# Completing a square for each off-diagonal term: the out-of-plane π electrons of formyl cyanide with its C2–C3 bond stretched to 1.95 Å

Formyl cyanide (C₂HNO, SMILES O=CC#N, with its heavy atoms numbered from the left), with its C2–C3 bond stretched from 1.45 to 1.95 Å. Bond lengths in Å: O–C2 1.20; C3–N 1.15. We keep 4 electrons in 4 atom-centred combinations of RHF/6-31G orbitals, and freeze the other 24. They are 1 = p(O), 2 = p(C2), 3 = p(C3), 4 = p(N). Only the repulsion integrals that round to at least 10 millihartree in size are kept, and the mean field of the others is included in h.

H = Σ h_pq E_pq + ½ Σ (pq|rs) (E_pq E_rs − δ_qr E_ps), where E_pq = a†_p↑ a_q↑ + a†_p↓ a_q↓. It is defined by these rounded integrals, in units of 5 millihartree, with h_pq = h_qp and (pq|rs) = (qp|rs) = (rs|pq). Any others are zero.
h11 = −292, h22 = −254, h33 = −236, h44 = −229, h12 = −32, h13 = 2, h14 = −1, h23 = −11, h24 = 3, h34 = −38
(11|11) = 166, (11|22) = 74, (11|33) = 36, (11|44) = 26, (22|22) = 128, (22|33) = 51, (22|44) = 33, (33|33) = 127, (33|44) = 75, (44|44) = 151
(11|12) = −3, (33|34) = −2, (44|34) = −3

Proved bounds are rounded outwards, the gaps between them come from the printed numbers, and a number after “at most” is rounded up. Means, estimates and other approximate numbers below are rounded one at a time, so a list of them can miss its exact total in the last digit, and one that shows as zero may just be small. The bounds and gains that are used to compare choices come from unrounded coefficients, so a proof with rounded ones can differ from them. Choices that are combined are tuned again together, so their gains do not simply add.

The aim is to bound the lowest energy E with two up and two down electrons from below, by using the Cauchy–Schwarz inequality to trade every term that moves electrons for terms that only count them.

## A trial state

H is small enough to diagonalize numerically, so we use the ground state and its energy to choose a short trial state, allowing up to nine configurations and 30 determinants in all. For an upper bound, mix these configurations, where |↑↓02⟩ means a†_1↑ a†_2↓ a†_4↑ a†_4↓ acting on the vacuum, and so on:
φ1 = |↑↓↑↓⟩ − |↑↓↓↑⟩ − |↓↑↑↓⟩ + |↓↑↓↑⟩
φ2 = |↑↓02⟩ − |↓↑02⟩
φ3 = |20↑↓⟩ − |20↓↑⟩
φ4 = |↑↓20⟩ − |↓↑20⟩
φ5 = |2002⟩
φ6 = |2020⟩
φ7 = |02↑↓⟩ − |02↓↑⟩
φ8 = |0202⟩
φ9 = |0220⟩
The determinant |↑↓↑↓⟩ has the energy −292 − 254 − 236 − 229 + 74 + 36 + 26 + 51 + 33 + 75 = −716. By the Slater–Condon rules, the lower triangle of ⟨φi|H + 716|φj⟩ is
φ1: 0
φ2: −164, 110
φ3: −140, 0, 64
φ4: −160, 0, 0, 146
φ5: 0, −70, −82, 0, 95
φ6: 0, 0, −80, −70, 0, 97
φ7: −128, 0, 0, 0, 0, 0, 228
φ8: 0, −64, 0, 0, 0, 0, −82, 161
φ9: 0, 0, 0, −64, 0, 0, −80, 0, 195
Take ψ = 50 φ1 + 37 φ2 + 45 φ3 + 31 φ4 + 32 φ5 + 30 φ6 + 20 φ7 + 15 φ8 + 12 φ9. Then ⟨ψ|H + 716|ψ⟩ = −2182595 and ⟨ψ|ψ⟩ = 21803, so E ≤ −716 − 2182595/21803 ≤ −816.10.

## The terms to pay for

Write a1 = a_1↑ and b1 = a_1↓, x1 = a1†a1 and y1 = b1†b1 for their occupations, x1′ = 1 − x1, and so on. Let D be the part of H that is diagonal in these occupations. The ground state can be taken even or odd under reversing all spins. Then a term and its mirror image have the same mean, so we add their coefficients, and we average over each determinant and its mirror image. Measured from −716, D has the values
|↑↓↓↑⟩ 0, |↑↓↑↓⟩ 0, |↑↑↓↓⟩ 0, |20↑↓⟩ 32, |2↑0↓⟩ 48, |↑20↓⟩ 55, |↑↓02⟩ 55, |↑↓20⟩ 73, |2↑↓0⟩ 79, |↑2↓0⟩ 94, |2002⟩ 95, |2020⟩ 97, |↑02↓⟩ 98, |02↑↓⟩ 114, |↑0↓2⟩ 119, |0202⟩ 161, |0↑2↓⟩ 173, |0↑↓2⟩ 186, |0220⟩ 195, |2200⟩ 214, |0022⟩ 364

The amplitude of a single hop can depend on the other occupations. Wherever the hop can act, we can rewrite it by using x + x′ = 1 and the fixed numbers of electrons: the x add up to 2 and the y add up to 2. We choose the form whose pieces will be cheapest, which usually means factors that are rarely 1 in ψ:
a2†a1: −64 − 6 y1 becomes −64 y1′ − 70 y1
a3†a1: 4 becomes 4 x2′ + 4 x2
a3†a2: −22 becomes −22 x1′ − 22 x1
a4†a1: −2 becomes −2 x2′ − 2 x2
a4†a2: 6 becomes 6 x1′ + 6 x1
a4†a3: −76 − 4 y3 − 6 y4 becomes −76 y3′ − 80 y3 − 6 y4

The rest of H is then Σ t (X + X†), with these terms.

| term | X | t | 2t ⟨X⟩ in ψ |
| --- | --- | --- | --- |
| 1 | y1a2†a1 | −70 | −42.47 |
| 2 | y1′a2†a1 | −64 | −17.18 |
| 3 | x2a3†a1 | 4 | 0.00 |
| 4 | x2′a3†a1 | 4 | 0.00 |
| 5 | x1a3†a2 | −22 | 0.00 |
| 6 | x1′a3†a2 | −22 | 0.00 |
| 7 | x2a4†a1 | −2 | 0.00 |
| 8 | x2′a4†a1 | −2 | 0.00 |
| 9 | x1a4†a2 | 6 | 0.00 |
| 10 | x1′a4†a2 | 6 | 0.00 |
| 11 | y3a4†a3 | −80 | −34.42 |
| 12 | y3′a4†a3 | −76 | −37.93 |
| 13 | y4a4†a3 | −6 | −2.99 |

## Choosing how to factor each term

If X = ±A†B, and α and β are positive with αβ ≥ t², then
α A†A + β B†B + t (X + X†) = (αA ± tB)†(αA ± tB)/α + (β − t²/α) B†B ≥ 0.
So the term can be traded for −α A†A − β B†B, which is diagonal. In a state where these two have the means p and q, the best ratio is α/β = q/p, and the trade costs 2|t| √(pq). We want the factoring with the smallest pq, among those with at most two fermion operators in each factor. To estimate p and q, use ψ, adding 0.001 to the probability of every determinant, without normalizing again, so that none is free.

Term 1, y1a2†a1:
(b1a2)†(b1a1): ⟨x2y1⟩ ≈ 0.3452 and ⟨x1y1⟩ ≈ 0.2830, which costs about 43.76
−(a1†b1)†(a2†b1): ⟨x1′y1⟩ ≈ 0.3452 and ⟨x2′y1⟩ ≈ 0.2830, which costs about 43.76
(y1)†(a2†a1): ⟨y1⟩ ≈ 0.6282 and ⟨x1x2′⟩ ≈ 0.6222, which costs about 87.53
(a1†a2)†(y1): ⟨x1′x2⟩ ≈ 0.402 and ⟨y1⟩ ≈ 0.628, which costs about 70.34
Take (b1a2)†(b1a1).

Term 5, x1a3†a2:
(a3a1)†(a2a1): ⟨x1x3⟩ ≈ 0.299 and ⟨x1x2⟩ ≈ 0.006, which costs about 1.86
−(a2†a1)†(a3†a1): ⟨x1x2′⟩ ≈ 0.6222 and ⟨x1x3′⟩ ≈ 0.3293, which costs about 19.92
(x1)†(a3†a2): ⟨x1⟩ ≈ 0.6282 and ⟨x2x3′⟩ ≈ 0.2181, which costs about 16.29
(a2†a3)†(x1): ⟨x2′x3⟩ ≈ 0.305 and ⟨x1⟩ ≈ 0.628, which costs about 19.26
Take (a3a1)†(a2a1).

Term 12, y3′a4†a3:
(b3†a4)†(b3†a3): ⟨x4y3′⟩ ≈ 0.1919 and ⟨x3y3′⟩ ≈ 0.3495, which costs about 39.36
−(a3†b3†)†(a4†b3†): ⟨x3′y3′⟩ ≈ 0.1919 and ⟨x4′y3′⟩ ≈ 0.3495, which costs about 39.36
(y3′)†(a4†a3): ⟨y3′⟩ ≈ 0.541 and ⟨x3x4′⟩ ≈ 0.489, which costs about 78.18
(a3†a4)†(y3′): ⟨x3′x4⟩ ≈ 0.5354 and ⟨y3′⟩ ≈ 0.5414, which costs about 81.84
Take (b3†a4)†(b3†a3).

## Balancing the squares

Factor the other terms by the same rule. The bound will be the lowest value of what is left of D, so no determinant may be lowered too far. Each proof is tuned with a small margin for rounding and a slight preference for small α and β, which can lower its bound a little. With the ratios that suit ψ, |↑↑↓↓⟩ would be left at about −389.1. Shifting the ratios numerically, to make the lowest value as high as possible, gives these.

| term | t | X | α A†A | β B†B | slack in ψ |
| --- | --- | --- | --- | --- | --- |
| 1 | −70 | (b1a2)†(b1a1) | 53.44 x2y1 | 91.7 x1y1 | 0.62 |
| 2 | −64 | (b1†a2)†(b1†a1) | 72.9 x2y1′ | 56.19 x1y1′ | 5.62 |
| 3 | 4 | −(a3a2)†(a2a1) | 19 x2x3 | 0.85 x1x2 | 3.49 |
| 4 | 4 | (a1†a2†)†(a2†a3†) | 1.15 x1′x2′ | 14 x2′x3′ | 4.44 |
| 5 | −22 | (a3a1)†(a2a1) | 34.7 x1x3 | 13.95 x1x2 | 10.16 |
| 6 | −22 | −(a1†a2†)†(a1†a3†) | 11.16 x1′x2′ | 43.4 x1′x3′ | 8.95 |
| 7 | −2 | −(a4a2)†(a2a1) | 3.9 x2x4 | 1.03 x1x2 | 0.80 |
| 8 | −2 | (a1†a2†)†(a2†a4†) | 1.3 x1′x2′ | 3.1 x2′x4′ | 0.91 |
| 9 | 6 | (a4a1)†(a2a1) | 22.3 x1x4 | 1.62 x1x2 | 7.08 |
| 10 | 6 | −(a1†a2†)†(a1†a4†) | 1.29 x1′x2′ | 28 x1′x4′ | 5.14 |
| 11 | −80 | (b3a4)†(b3a3) | 51.62 x4y3 | 124 x3y3 | 0.03 |
| 12 | −76 | (b3†a4)†(b3†a3) | 86.5 x4y3′ | 66.78 x3y3′ | 0.63 |
| 13 | −6 | (b4a4)†(b4a3) | 28 x4y4 | 1.29 x3y4 | 2.57 |

What is left of D is
|↑↓↓↑⟩ −156.31, |↑↓↑↓⟩ −157.21, |↑↑↓↓⟩ −157.36, |20↑↓⟩ −156.595, |2↑0↓⟩ −140.545, |↑20↓⟩ −111.89, |↑↓02⟩ −156.115, |↑↓20⟩ −148.215, |2↑↓0⟩ −100.435, |↑2↓0⟩ −62.88, |2002⟩ −147.5, |2020⟩ −156.5, |↑02↓⟩ −106.9, |02↑↓⟩ −65.895, |↑0↓2⟩ −65.79, |0202⟩ −73.7, |0↑2↓⟩ −44.855, |0↑↓2⟩ −12.645, |0220⟩ −48.9, |2200⟩ 51.41, |0022⟩ 144.19
Its lowest value gives E ≥ −716 − 157.36 = −873.36. That is at most 57.26 below the upper bound. The slacks in the table account for 50.44, and determinants that are left above the lowest for 6.81. Rounding accounts for the remaining 0.01.

## Looking for better squares

No ratios can do much better with these squares, because they can't rule out a mixture of determinants with about these probabilities, each including its mirror image, in which the terms lower the energy by as much as the squares allow:
|↑↓↓↑⟩ 0.031, |↑↓↑↓⟩ 0.179, |↑↑↓↓⟩ 0.722, |20↑↓⟩ 0.016, |↑↓02⟩ 0.0050, |2020⟩ 0.047
These are rounded, and any under 0.000001 are left out, so they may not add up to exactly 1.

A new square can help only if it rules that mixture out.
- Another factoring can help only if its pq is smaller for the mixture.
- Putting 1 = a†a + aa† between A† and B, for any spin orbital, gives factors with one more fermion operator, which lower fewer determinants.
- A square of two products lets its term lower the energy, whatever its sign in ψ. If the term doesn't really lower the energy, add a third product that cancels the other two on ψ. Its cross terms change other terms' coefficients.

For each term, we scan all the other factorings, and all the ways to insert 1 just once in its present factoring, to find which cost least for the mixture. We also scan the terms' factors for a third product that cancels well. The candidates are the most promising few of each kind, judged by their costs and by the terms' signs in ψ.

With the best unrounded ratios, the squares so far give about −873.22. Here are the candidates that the scan picks, with costs from the unrounded probabilities, and each with the rise from that when all the ratios are balanced again (computed, not proved).
1. Factor some of term 2 as −(a1†b1†)†(a2†b1†). Its cost for the mixture goes from 52.65 to 0.00. Rise: 29.71.
2. Insert x1 + x1′ in term 2, for −(a1†b1†a2)†(x1b1†). Its cost for the mixture goes from 52.65 to 0.00. Rise: 32.20.
3. Insert y2 + y2′ in term 6, for −(a1†a2†b2)†(a1†a3†b2) − (a1†a2†b2†)†(a1†a3†b2†). Its cost for the mixture goes from 8.03 to 0.00. Rise: 5.23.
4. Factor some of term 12 as −(a3†b3†)†(a4†b3†). Its cost for the mixture goes from 63.31 to 3.61. Rise: 13.15.
5. Insert x3 + x3′ in term 12, for −(a3†b3†a4)†(x3b3†). Its cost for the mixture goes from 63.31 to 7.39. Rise: 26.45.
We add them in turn, largest rise first, and keep up to four that each gain more than 0.03 plus 6% of the gap to the upper bound, both alone and on top of those already kept. If together they close less than 15% of that gap, we keep none.
Take candidates 2 and 5, for a bound of about −837.28. The other large rises overlap with these.

What can't be ruled out now is a mixture of determinants with about these probabilities, each including its mirror image, in which the terms lower the energy by as much as the squares allow:
|↑↓↑↓⟩ 0.461, |2↑0↓⟩ 0.390, |↑↓20⟩ 0.016, |2020⟩ 0.030, |↑02↓⟩ 0.060, |02↑↓⟩ 0.031, |0202⟩ 0.012
These are rounded, and any under 0.000001 are left out, so they may not add up to exactly 1.

With the best unrounded ratios, the squares so far give about −837.28. Here are the candidates that the scan picks, with costs from the unrounded probabilities, and each with the rise from that when all the ratios are balanced again (computed, not proved).
1. Factor some of term 1 as −(a1†b1)†(a2†b1). Its cost for the mixture goes from 59.75 to 36.66. Rise: 4.75.
2. Insert x2 + x2′ in term 1, for −(x2b1)†(a2†b1a1). Its cost for the mixture goes from 59.75 to 43.75. Rise: 10.02.
3. Insert y1 + y1′ in term 5, for (b1a3a1)†(b1a2a1) + (b1†a3a1)†(b1†a2a1). Its cost for the mixture goes from 10.62 to 3.38. Rise: 2.73.
4. Factor some of term 11 as −(a3†b3)†(a4†b3). Its cost for the mixture goes from 27.43 to 21.95. Rise: 0.34.
5. Insert x2 + x2′ in term 11, for (b3a4a2)†(b3a3a2) + (a2†b3a4)†(a2†b3a3). Its cost for the mixture goes from 27.43 to 15.84. Rise: 1.73.
Take candidate 2, for a bound of about −827.26.

We allow only two rounds, so we stop here.

## The improved proof

| term | t | X | α A†A | β B†B | slack in ψ |
| --- | --- | --- | --- | --- | --- |
| 1 | −70 | −(x2b1)†(a2†b1a1) | 62.5 x2y1 | 78.4 x1x2′y1 | 0.02 |
| 2 | −64 | −(a1†b1†a2)†(x1b1†) | 149 x1′x2y1′ | 27.49 x1y1′ | 0.05 |
| 3 | 4 | −(a3a2)†(a2a1) | 6 x2x3 | 2.67 x1x2 | 1.10 |
| 4 | 4 | (a1†a2†)†(a2†a3†) | 7.04 x1′x2′ | 2.28 x2′x3′ | 0.72 |
| 5 | −22 | (a3a1)†(a2a1) | 9.57 x1x3 | 50.6 x1x2 | 2.80 |
| 6 | −22 | −(a1†a2†)†(a1†a3†) | 56.4 x1′x2′ | 8.59 x1′x3′ | 1.77 |
| 7 | −2 | −(a4a2)†(a2a1) | 0.98 x2x4 | 4.1 x1x2 | 0.20 |
| 8 | −2 | (a1†a2†)†(a2†a4†) | 5.6 x1′x2′ | 0.72 x2′x4′ | 0.21 |
| 9 | 6 | (a4a1)†(a2a1) | 4.2 x1x4 | 8.59 x1x2 | 1.33 |
| 10 | 6 | −(a1†a2†)†(a1†a4†) | 4.93 x1′x2′ | 7.31 x1′x4′ | 1.34 |
| 11 | −80 | (b3a4)†(b3a3) | 53.79 x4y3 | 119 x3y3 | 0.09 |
| 12 | −76 | −(a3†b3†a4)†(x3b3†) | 104 x3′x4y3′ | 55.54 x3y3′ | 0.01 |
| 13 | −6 | (b4a4)†(b4a3) | 8.27 x4y4 | 4.36 x3y4 | 0.00 |

What is left of D is
|↑↓↓↑⟩ −111.735, |↑↓↑↓⟩ −111.77, |↑↑↓↓⟩ −111.48, |20↑↓⟩ −111.63, |2↑0↓⟩ −110.67, |↑20↓⟩ −79.76, |↑↓02⟩ −110.29, |↑↓20⟩ −102.795, |2↑↓0⟩ −57.345, |↑2↓0⟩ −18.4, |2002⟩ −102.15, |2020⟩ −110.69, |↑02↓⟩ −105.95, |02↑↓⟩ −103.285, |↑0↓2⟩ −0.085, |0202⟩ −109.84, |0↑2↓⟩ −93.215, |0↑↓2⟩ 4.615, |0220⟩ −86.31, |2200⟩ 85.54, |0022⟩ 104.61
Its lowest value gives E ≥ −716 − 111.77 = −827.77. That is at most 11.67 below the upper bound. The slacks in the table account for 9.64, and determinants that are left above the lowest for 2.01. Rounding accounts for the remaining 0.02.

## Result

So −827.77 ≤ E ≤ −816.10 is proved for this Hamiltonian. The window is 11.67 wide (about 58 millihartree), against the 100.1 by which the upper bound lies below the lowest determinant. Diagonalizing in floating point gives E ≈ −816.92, which isn't part of the proof.

# The same method for the out-of-plane π electrons of formyl cyanide with its C2–C3 bond stretched to 3.35 Å

Formyl cyanide (C₂HNO, SMILES O=CC#N, with its heavy atoms numbered from the left), with its C2–C3 bond stretched from 1.45 to 3.35 Å. Bond lengths in Å: O–C2 1.20; C3–N 1.14. We keep 4 electrons in 4 atom-centred combinations of RHF/6-31G orbitals, and freeze the other 24. They are 1 = p(O), 2 = p(C2), 3 = p(C3), 4 = p(N). Only the repulsion integrals that round to at least 10 millihartree in size are kept, and the mean field of the others is included in h.

H = Σ h_pq E_pq + ½ Σ (pq|rs) (E_pq E_rs − δ_qr E_ps), where E_pq = a†_p↑ a_q↑ + a†_p↓ a_q↓. It is defined by these rounded integrals, in units of 5 millihartree, with h_pq = h_qp and (pq|rs) = (qp|rs) = (rs|pq). Any others are zero.
h11 = −307, h22 = −238, h33 = −181, h44 = −198, h12 = −31, h13 = 1, h23 = −1, h34 = −38
(11|11) = 168, (11|22) = 74, (11|33) = 25, (11|44) = 20, (22|22) = 129, (22|33) = 31, (22|44) = 23, (33|33) = 125, (33|44) = 74, (44|44) = 149
(11|12) = −3, (33|34) = −2, (44|34) = −3

The aim is to bound the lowest energy E with two up and two down electrons from below, by using the Cauchy–Schwarz inequality to trade every term that moves electrons for terms that only count them.

## A trial state

H is small enough to diagonalize numerically, so we use the ground state and its energy to choose a short trial state, allowing up to nine configurations and 30 determinants in all. For an upper bound, mix these configurations, where |20↑↓⟩ means a†_1↑ a†_1↓ a†_3↑ a†_4↓ acting on the vacuum, and so on:
φ1 = |↑↓↑↓⟩ − |↑↓↓↑⟩ − |↓↑↑↓⟩ + |↓↑↓↑⟩
φ2 = |20↑↓⟩ − |20↓↑⟩
φ3 = |↑↓02⟩ − |↓↑02⟩
φ4 = |2002⟩
φ5 = |↑↓20⟩ − |↓↑20⟩
φ6 = |2020⟩
φ7 = |02↑↓⟩ − |02↓↑⟩
φ8 = |0202⟩
φ9 = |0220⟩
The determinant |↑↓↑↓⟩ has the energy −307 − 238 − 181 − 198 + 74 + 25 + 20 + 31 + 23 + 74 = −677. By the Slater–Condon rules, the lower triangle of ⟨φi|H + 677|φj⟩ is
φ1: 0
φ2: −136, 32
φ3: −164, 0, 90
φ4: 0, −82, −68, 64
φ5: −160, 0, 0, 0, 162
φ6: 0, −80, 0, 0, −68, 94
φ7: −124, 0, 0, 0, 0, 0, 266
φ8: 0, 0, −62, 0, 0, 0, −82, 175
φ9: 0, 0, 0, 0, −62, 0, −80, 0, 217
Take ψ = 47 φ1 + 50 φ2 + 38 φ3 + 40 φ4 + 27 φ5 + 30 φ6 + 16 φ7 + 13 φ8 + 9 φ9. Then ⟨ψ|H + 677|ψ⟩ = −2220698 and ⟨ψ|ψ⟩ = 21444, so E ≤ −677 − 2220698/21444 ≤ −780.55.

## The terms to pay for

The ground state can be taken even or odd under reversing all spins. Then a term and its mirror image have the same mean, so we add their coefficients, and we average over each determinant and its mirror image. Measured from −677, D has the values
|↑↓↓↑⟩ 0, |↑↓↑↓⟩ 0, |↑↑↓↓⟩ 0, |2↑0↓⟩ 6, |20↑↓⟩ 16, |↑20↓⟩ 39, |2↑↓0⟩ 41, |↑↓02⟩ 45, |2002⟩ 64, |↑2↓0⟩ 77, |↑↓20⟩ 81, |2020⟩ 94, |02↑↓⟩ 133, |↑02↓⟩ 153, |↑0↓2⟩ 155, |0202⟩ 175, |2200⟩ 180, |0220⟩ 217, |0↑↓2⟩ 236, |0↑2↓⟩ 237, |0022⟩ 489

The amplitude of a single hop can depend on the other occupations. Wherever the hop can act, we can rewrite it by using x + x′ = 1 and the fixed numbers of electrons: the x add up to 2 and the y add up to 2. We choose the form whose pieces will be cheapest, which usually means factors that are rarely 1 in ψ:
a2†a1: −62 − 6 y1 becomes −62 y1′ − 68 y1
a3†a1: 2 becomes 2 x2′ + 2 x2
a3†a2: −2 becomes −2 x1′ − 2 x1
a4†a3: −76 − 4 y3 − 6 y4 becomes −76 y3′ − 80 y3 − 6 y4

The rest of H is then Σ t (X + X†), with these terms.

| term | X | t | 2t ⟨X⟩ in ψ |
| --- | --- | --- | --- |
| 1 | y1a2†a1 | −68 | −44.58 |
| 2 | y1′a2†a1 | −62 | −12.96 |
| 3 | x2a3†a1 | 2 | 0.00 |
| 4 | x2′a3†a1 | 2 | 0.00 |
| 5 | x1a3†a2 | −2 | 0.00 |
| 6 | x1′a3†a2 | −2 | 0.00 |
| 7 | y3a4†a3 | −80 | −31.20 |
| 8 | y3′a4†a3 | −76 | −40.97 |
| 9 | y4a4†a3 | −6 | −3.23 |

## Choosing how to factor each term

Term 1, y1a2†a1:
(b1a2)†(b1a1): ⟨x2y1⟩ ≈ 0.3164 and ⟨x1y1⟩ ≈ 0.3587, which costs about 45.82
−(a1†b1)†(a2†b1): ⟨x1′y1⟩ ≈ 0.3164 and ⟨x2′y1⟩ ≈ 0.3587, which costs about 45.82
(y1)†(a2†a1): ⟨y1⟩ ≈ 0.67511 and ⟨x1x2′⟩ ≈ 0.66911, which costs about 91.41
(a1†a2)†(y1): ⟨x1′x2⟩ ≈ 0.355 and ⟨y1⟩ ≈ 0.675, which costs about 66.57
Take (b1a2)†(b1a1).

Term 4, x2′a3†a1:
(a2†a3)†(a2†a1): ⟨x2′x3⟩ ≈ 0.3076 and ⟨x1x2′⟩ ≈ 0.6691, which costs about 1.81
(a1†a2†)†(a2†a3†): ⟨x1′x2′⟩ ≈ 0.006 and ⟨x2′x3′⟩ ≈ 0.368, which costs about 0.19
(x2′)†(a3†a1): ⟨x2′⟩ ≈ 0.675 and ⟨x1x3′⟩ ≈ 0.374, which costs about 2.01
(a1†a3)†(x2′): ⟨x1′x3⟩ ≈ 0.165 and ⟨x2′⟩ ≈ 0.675, which costs about 1.33
Take (a1†a2†)†(a2†a3†).

Term 5, x1a3†a2:
(a3a1)†(a2a1): ⟨x1x3⟩ ≈ 0.302 and ⟨x1x2⟩ ≈ 0.006, which costs about 0.17
−(a2†a1)†(a3†a1): ⟨x1x2′⟩ ≈ 0.669 and ⟨x1x3′⟩ ≈ 0.374, which costs about 2.00
(x1)†(a3†a2): ⟨x1⟩ ≈ 0.675 and ⟨x2x3′⟩ ≈ 0.202, which costs about 1.48
(a2†a3)†(x1): ⟨x2′x3⟩ ≈ 0.308 and ⟨x1⟩ ≈ 0.675, which costs about 1.82
Take (a3a1)†(a2a1).

Term 8, y3′a4†a3:
(b3†a4)†(b3†a3): ⟨x4y3′⟩ ≈ 0.2262 and ⟨x3y3′⟩ ≈ 0.3435, which costs about 42.37
−(a3†b3†)†(a4†b3†): ⟨x3′y3′⟩ ≈ 0.2262 and ⟨x4′y3′⟩ ≈ 0.3435, which costs about 42.37
(y3′)†(a4†a3): ⟨y3′⟩ ≈ 0.5697 and ⟨x3x4′⟩ ≈ 0.4603, which costs about 77.84
(a3†a4)†(y3′): ⟨x3′x4⟩ ≈ 0.5637 and ⟨y3′⟩ ≈ 0.5697, which costs about 86.14
Take (b3†a4)†(b3†a3).

## Balancing the squares

Factor the other terms by the same rule. With the ratios that suit ψ, |↑↑↓↓⟩ would be left at about −197.7. Shifting the ratios numerically, to make the lowest value as high as possible, gives these.

| term | t | X | α A†A | β B†B | slack in ψ |
| --- | --- | --- | --- | --- | --- |
| 1 | −68 | (b1a2)†(b1a1) | 68 x2y1 | 68 x1y1 | 0.10 |
| 2 | −62 | (b1†a2)†(b1†a1) | 63.1 x2y1′ | 60.92 x1y1′ | 8.01 |
| 3 | 2 | −(a3a2)†(a2a1) | 16 x2x3 | 0.25 x1x2 | 2.44 |
| 4 | 2 | (a1†a2†)†(a2†a3†) | 0.45 x1′x2′ | 9 x2′x3′ | 3.25 |
| 5 | −2 | (a3a1)†(a2a1) | 12 x1x3 | 0.34 x1x2 | 3.55 |
| 6 | −2 | −(a1†a2†)†(a1†a3†) | 0.31 x1′x2′ | 13 x1′x3′ | 2.47 |
| 7 | −80 | (b3a4)†(b3a3) | 45.72 x4y3 | 140 x3y3 | 0.02 |
| 8 | −76 | (b3†a4)†(b3†a3) | 75.81 x4y3′ | 76.2 x3y3′ | 0.99 |
| 9 | −6 | (b4a4)†(b4a3) | 32 x4y4 | 1.13 x3y4 | 4.09 |

What is left of D is
|↑↓↓↑⟩ −138.485, |↑↓↑↓⟩ −138.485, |↑↑↓↓⟩ −138.69, |2↑0↓⟩ −138.7, |20↑↓⟩ −124.025, |↑20↓⟩ −101.71, |2↑↓0⟩ −105.395, |↑↓02⟩ −138.27, |2002⟩ −120.81, |↑2↓0⟩ −65.405, |↑↓20⟩ −137.46, |2020⟩ −126, |02↑↓⟩ −6.125, |↑02↓⟩ −47.265, |↑0↓2⟩ −11.77, |0202⟩ −8.91, |2200⟩ 43.41, |0220⟩ −2.1, |0↑↓2⟩ 66.14, |0↑2↓⟩ 33.645, |0022⟩ 269.39
Its lowest value gives E ≥ −677 − 138.7 = −815.7. That is at most 35.15 below the upper bound. The slacks in the table account for 24.92, and determinants that are left above the lowest for 10.22. Rounding accounts for the remaining 0.01.

## Looking for better squares

No ratios can do much better with these squares, because they can't rule out a mixture of determinants with about these probabilities, each including its mirror image, in which the terms lower the energy by as much as the squares allow:
|↑↓↓↑⟩ 0.0093, |↑↓↑↓⟩ 0.021, |↑↑↓↓⟩ 0.929, |2↑0↓⟩ 0.035, |↑↓02⟩ 0.00052, |↑↓20⟩ 0.0048
These are rounded, and any under 0.000001 are left out, so they may not add up to exactly 1.

With the best unrounded ratios, the squares so far give about −815.67. Here are the candidates that the scan picks, with costs from the unrounded probabilities, and each with the rise from that when all the ratios are balanced again (computed, not proved).
1. Insert x1 + x1′ in term 1, for −(a1†b1a2)†(x1b1). Its cost for the mixture goes from 4.80 to 3.39. Rise: 0.19.
2. Factor some of term 2 as −(a1†b1†)†(a2†b1†). Its cost for the mixture goes from 58.71 to 0.00. Rise: 16.10.
3. Insert x1 + x1′ in term 2, for −(a1†b1†a2)†(x1b1†). Its cost for the mixture goes from 58.71 to 0.00. Rise: 16.15.
4. Factor some of term 8 as −(a3†b3†)†(a4†b3†). Its cost for the mixture goes from 73.15 to 5.20. Rise: 4.03.
5. Insert x4 + x4′ in term 8, for −(x4b3†)†(a4†b3†a3). Its cost for the mixture goes from 73.15 to 12.91. Rise: 15.07.
Take candidate 3, for a bound of about −799.52.

What can't be ruled out now is a mixture of determinants with about these probabilities, each including its mirror image, in which the terms lower the energy by as much as the squares allow:
|↑↓↓↑⟩ 0.145, |↑↓↑↓⟩ 0.176, |↑↑↓↓⟩ 0.0017, |2↑0↓⟩ 0.608, |↑↓20⟩ 0.047, |02↑↓⟩ 0.020, |0202⟩ 0.0018
These are rounded, and any under 0.000001 are left out, so they may not add up to exactly 1.

With the best unrounded ratios, the squares so far give about −799.52. Here are the candidates that the scan picks, with costs from the unrounded probabilities, and each with the rise from that when all the ratios are balanced again (computed, not proved).
1. Factor some of term 1 as −(a1†b1)†(a2†b1). Its cost for the mixture goes from 74.11 to 32.31. Rise: 10.77.
2. Insert x1 + x1′ in term 1, for −(a1†b1a2)†(x1b1). Its cost for the mixture goes from 74.11 to 45.53. Rise: 17.14.
3. Factor some of term 2 as −(a1†b1†)†(a2†b1†). Its cost for the mixture goes from 7.84 to 7.82. Rise: 0.01.
4. Insert y2 + y2′ in term 5, for (b2a3a1)†(b2a2a1) + (b2†a3a1)†(b2†a2a1). Its cost for the mixture goes from 0.74 to 0.00. Rise: 0.21.
5. Insert y4 + y4′ in term 8, for (b3†b4a4)†(b3†b4a3) + (b3†b4†a4)†(b3†b4†a3). Its cost for the mixture goes from 34.84 to 5.11. Rise: 6.53.
Take candidate 2, for a bound of about −782.38.
Adding candidate 5 as well gives about −781.56 (computed, not proved), but that gain is under our threshold.

We allow only two rounds, so we stop here.

## The improved proof

| term | t | X | α A†A | β B†B | slack in ψ |
| --- | --- | --- | --- | --- | --- |
| 1 | −68 | −(a1†b1a2)†(x1b1) | 72.9 x1′x2y1 | 63.43 x1y1 | 0.01 |
| 2 | −62 | −(a1†b1†a2)†(x1b1†) | 176 x1′x2y1′ | 21.85 x1y1′ | 0.01 |
| 3 | 2 | −(a3a2)†(a2a1) | 1.68 x2x3 | 2.39 x1x2 | 0.26 |
| 4 | 2 | (a1†a2†)†(a2†a3†) | 17 x1′x2′ | 0.24 x2′x3′ | 0.09 |
| 5 | −2 | (a3a1)†(a2a1) | 1.6 x1x3 | 2.5 x1x2 | 0.47 |
| 6 | −2 | −(a1†a2†)†(a1†a3†) | 12 x1′x2′ | 0.34 x1′x3′ | 0.06 |
| 7 | −80 | (b3a4)†(b3a3) | 47.77 x4y3 | 134 x3y3 | 0.02 |
| 8 | −76 | (b3†a4)†(b3†a3) | 90.9 x4y3′ | 63.55 x3y3′ | 0.03 |
| 9 | −6 | (b4a4)†(b4a3) | 11.7 x4y4 | 3.08 x3y4 | 0.34 |

What is left of D is
|↑↓↓↑⟩ −105.535, |↑↓↑↓⟩ −105.545, |↑↑↓↓⟩ −105.095, |2↑0↓⟩ −105.445, |20↑↓⟩ −105.55, |↑20↓⟩ −56.44, |2↑↓0⟩ −57.45, |↑↓02⟩ −105.265, |2002⟩ −102.27, |↑2↓0⟩ −5.435, |↑↓20⟩ −102.015, |2020⟩ −105.03, |02↑↓⟩ −101.21, |↑02↓⟩ −32.65, |↑0↓2⟩ 15.105, |0202⟩ −103.94, |2200⟩ 111.68, |0220⟩ −94.68, |0↑↓2⟩ 18.98, |0↑2↓⟩ −25.765, |0022⟩ 263.45
Its lowest value gives E ≥ −677 − 105.55 = −782.55. That is at most 2.00 below the upper bound. The slacks in the table account for 1.29, and determinants that are left above the lowest for 0.71.

## Result

So −782.55 ≤ E ≤ −780.55 is proved for this Hamiltonian. The window is 2.00 wide (about 10 millihartree), against the 103.55 by which the upper bound lies below the lowest determinant. Diagonalizing in floating point gives E ≈ −780.59, which isn't part of the proof.